Casimir bounds for Ni₈Mn₆ as a polyhedron of 6 triangles and 6 pentagons

Sites 1, 2, 4, 6, 8, 10, 12, 14 are Ni²⁺ (s = 1); sites 3, 5, 7, 9, 11, 13 are Mn²⁺ (s = 5/2). H = Σ J Sᵢ·Sⱼ over 24 bonds (model values, cm⁻¹):
J = 12 on the path 2–3–…–14, 1–7, 1–9, 2–5, 3–10, 6–13, 11–14
J = 10 on 1–2, 4–14, 8–12
J = 1 on 3–5, 7–9, 11–13
Bound E₀, the lowest of its 3.1×10⁸ energies, by splitting H into solvable pieces.

Bounds are rounded outwards (lower ones down, upper ones up). Gaps, the slack and its shares come from the printed numbers.

If H is a sum of pieces, E₀ is at least the sum of their lowest eigenvalues. S(A) sums the spins on the sites A, so S(A)² = Σ s(s+1) + 2Σ Sᵢ·Sⱼ. Two such spins of sizes a and b, coupled to c (written a ⊗ b → c), have S(A)·S(B) = [c(c+1) − a(a+1) − b(b+1)]/2. Images are under the 12 symmetries generated by (3 5)(6 10)(7 9)(11 13), (1 2)(3 7)(4 8)(5 9)(6 10)(11 13)(12 14) and (1 4 12)(2 14 8)(3 13 9 5 11 7)(6 10).

Minimizing each bond, E₀ ≥ −3×10×1×(1 + 1) − 18×12×1×(5/2 + 1) − 3×(5/2)×(5/2 + 1) = −842.25. That would need S₃·S(2,4,5,10) = −3×3.5 − 8.75 = −19.25, below its minimum −16.25.

A star is a site with some of its neighbours. A linear program shares the couplings among stars:
  0.5 S₃·S(2,4,5,10) ≥ −0.5×(5/2)×(11/2 + 1) = −8.125 [6 images]
  5 S₁·S(2,7,9) ≥ −5×1×(6 + 1) = −35 [6 images]
  11.5 S₆·S(5,7,13) ≥ −11.5×1×(15/2 + 1) = −97.75; likewise S₁₀·S(3,9,11)
  6.5 S₁·S(7,9) ≥ −6.5×1×(5 + 1) = −39; likewise S₂·S(3,5), S₄·S(3,5), S₈·S(7,9), S₁₂·S(11,13) and S₁₄·S(11,13)
Pairs in several pieces get their full J: 2×5 = 10 on 1–2; 6.5 + 5 + 0.5 = 12 on 1–7; 2×0.5 = 1 on 3–5; 11.5 + 0.5 = 12 on 3–10 (and pairs equivalent by symmetry). So E₀ ≥ −6×8.125 − 6×35 − 2×97.75 − 6×39 = −688.25. No weights do better: ⟨Sᵢ·Sⱼ⟩ = −1 on 1–2, 4–14, 8–12; −3 on 1–7, 1–9, 2–3, 2–5, 3–4, 4–5, 7–8, 8–9, 11–12, 11–14, 12–13, 13–14; −89/12 on 3–5, 7–9, 11–13; −17/6 on 3–10, 5–6, 6–7, 6–13, 9–10, 10–11 obeys all such inequalities at this energy. But it makes S(1,7,9)² = 19.5 + 2×(−2×3 − 89/12) = −22/3, below its minimum 0.

Adding triangles:
  5 S₁·S(2,7,9) ≥ −5×1×(6 + 1) = −35 [6 images]
  12 S₆·S(5,7,13) ≥ −12×1×(15/2 + 1) = −102; likewise S₁₀·S(3,9,11)
  6.5 S₁·S(7,9) ≥ −6.5×1×(5 + 1) = −39; likewise S₂·S(3,5), S₄·S(3,5), S₈·S(7,9), S₁₂·S(11,13) and S₁₄·S(11,13)
  0.25 S(1,7,9)² ≥ 0; likewise S(2,3,5)², S(3,4,5)², S(7,8,9)², S(11,12,13)² and S(11,13,14)²
Pairs in several pieces get their full J: 2×5 = 10 on 1–2; 6.5 + 5 + 0.5 = 12 on 1–7; 2×0.5 = 1 on 3–5 (and pairs equivalent by symmetry). Subtract the squares' s(s+1) terms, 1.5×2 + 3×8.75 = 29.25. So E₀ ≥ −6×35 − 2×102 − 6×39 − 29.25 = −677.25. Bicliques such as S(1,8)·S(7,9) gain nothing.

S(A)², S(B)² and S(A)·S(B) commute, so mixed pieces are solvable too, bonded or not:
  (25/4) S₁·S(2,7,9) + (5/8) S(2,7,9)² is least at 1 ⊗ 5 → 4: (25/4)×(−6) + (5/8)×30 = −75/4 [6 images]
  −(5/4) S(1,7)·S(2,5) + (25/48) S(1,7)² + (25/48) S(2,5)² is least at 7/2 ⊗ 7/2 → 7: −(5/4)×(49/4) + (25/48)×(63/4) + (25/48)×(63/4) = 35/32 [6 images]
  12 S₆·S(5,7,13) + (5/8) S(5,7,13)² is least at 1 ⊗ 15/2 → 13/2: 12×(−17/2) + (5/8)×(255/4) = −1989/32 [2 images]
  (113/24) S₁·S(7,9) − (3/8) S(7,9)² is least at 1 ⊗ 5 → 4: (113/24)×(−6) − (3/8)×30 = −79/2 [6 images]
Pairs in several pieces get their full J: 2×25/4 − 2×5/4 = 10 on 1–2; 5/4 − 5/4 = 0 on 1–3, 3–9; 25/4 + 113/24 + 25/24 = 12 on 1–7; 2×5/4 − 2×3/4 = 1 on 3–5 (and pairs equivalent by symmetry). Subtract the squares' s(s+1) terms, 10×2 + 13×(35/4) = 535/4. So E₀ ≥ −6×75/4 + 6×35/32 − 2×1989/32 − 6×79/2 − 535/4 = −601.

Any state's mean energy bounds E₀ from above. A collinear state with 3, 5, 7, 9, 11, 13 down frustrates 1–2, 3–5, 4–14, 7–9, 8–12, 11–13 and gives −18×30 + 3×6.25 + 3×10 = −491.25. In a coupled state Sᵢ acts as gᵢS(A) (projection theorem), with g = 1 at first. Joining A to B adds the energy K times the product S(A)·S(B), where K = Σ J gᵢgⱼ over the bonds between them:
  Align S(1,8) to 2: g = 1/2.
  Align S(2,4) to 2: g = 1/2.
  Align S(3,5) to 5: g = 1/2, inner bonds 1×6.25 = 6.25.
  Align S(6,10) to 2: g = 1/2.
  Align S(7,9) to 5: g = 1/2, inner bonds 1×6.25 = 6.25.
  Align S(11,13) to 5: g = 1/2, inner bonds 1×6.25 = 6.25.
  Align S(12,14) to 2: g = 1/2.
  S(11,13) with S(12,14), 5 ⊗ 2 → 3: product (12 − 30 − 6)/2 = −12, K = 4×12×(1/2)×(1/2) = 12, energy −144; g scales by (30 − 12)/12 = 3/2 and −1/2.
  S(2,4) with S(3,5), 2 ⊗ 5 → 3: product (12 − 6 − 30)/2 = −12, K = 4×12×(1/2)×(1/2) = 12, energy −144; g scales by (6 − 12)/12 = −1/2 and 3/2.
  S(2,3,4,5) with S(11,12,13,14), 3 ⊗ 3 → 6: product (42 − 12 − 12)/2 = 9, K = 10×(−1/4)×(−1/4) = 0.625, energy 5.625; g scales by 1/2 and 1/2.
  S(1,8) with S(7,9), 2 ⊗ 5 → 3: product (12 − 6 − 30)/2 = −12, K = 4×12×(1/2)×(1/2) = 12, energy −144; g scales by (6 − 12)/12 = −1/2 and 3/2.
  S(1,7,8,9) with S(2,3,4,5,11,12,13,14), 3 ⊗ 6 → 9: product (90 − 12 − 42)/2 = 18, K = 2×10×(−1/4)×(−1/8) = 0.625, energy 11.25; g scales by (12 + 18)/90 = 1/3 and 2/3.
  S(1…5,7,8,9,11,12,13,14) with S(6,10), 9 ⊗ 2 → 7: product (56 − 90 − 6)/2 = −20, K = 6×12×(1/4)×(1/2) = 9, energy −180.
So E₀ ≤ 3×6.25 − 3×144 + 5.625 + 11.25 − 180 = −576.375, with S = 7.

method | certified E₀ | relative gap to −587.01
24 bonds | ≥ −842.25 | 43%
+ 98 stars | ≥ −688.25 | 17%
+ 6 triangles | ≥ −677.25 | 15%
+ 3 bicliques | ≥ −677.25 | 15%
20 pieces as above | ≥ −601.00 | 2.4%
best mixed pieces found on pairs, ≤ 6 connected sites, stars or bicliques (0.2 s) | ≥ −600.72 | 2.3%
SDP, ⟨O†O⟩ ≥ 0 for O linear in the spins (14 moments, <0.1 s) | ≥ −817.35 | 39%
SDP, O quadratic (426 moments, 0.8 s) | ≥ −589.01 | 0.34%
collinear | ≤ −491.25 | 16%
coupled | ≤ −576.37 | 1.8%
matrix-product state (80 multiplets kept, S = 7, 5 s) | ≤ −587.01 | 0

Uncertified ⟨Sᵢ·Sⱼ⟩, averaged over images, in the matrix-product state (coupled state in brackets): 0.50 (0.56) on 1–2, −2.98 (−3.00) on 1–7, 6.10 (6.25) on 3–5, −2.66 (−2.50) on 3–10. The last split's slack, −587.01 + 601 = 13.99, divides among its pieces by how far their means in that state (from unrounded correlations) exceed their minima:
piece | mean | minimum | share with images
−1.25 S(1,7)·S(2,5) + (25/48) S(1,7)² + (25/48) S(2,5)² | 2.07 | 35/32 | 42%
12 S₆·S(5,7,13) + 0.625 S(5,7,13)² | −60.4 | −1989/32 | 25%
6.25 S₁·S(2,7,9) + 0.625 S(2,7,9)² | −18.30 | −18.75 | 19%
(113/24) S₁·S(7,9) − 0.375 S(7,9)² | −39.18 | −39.5 | 14%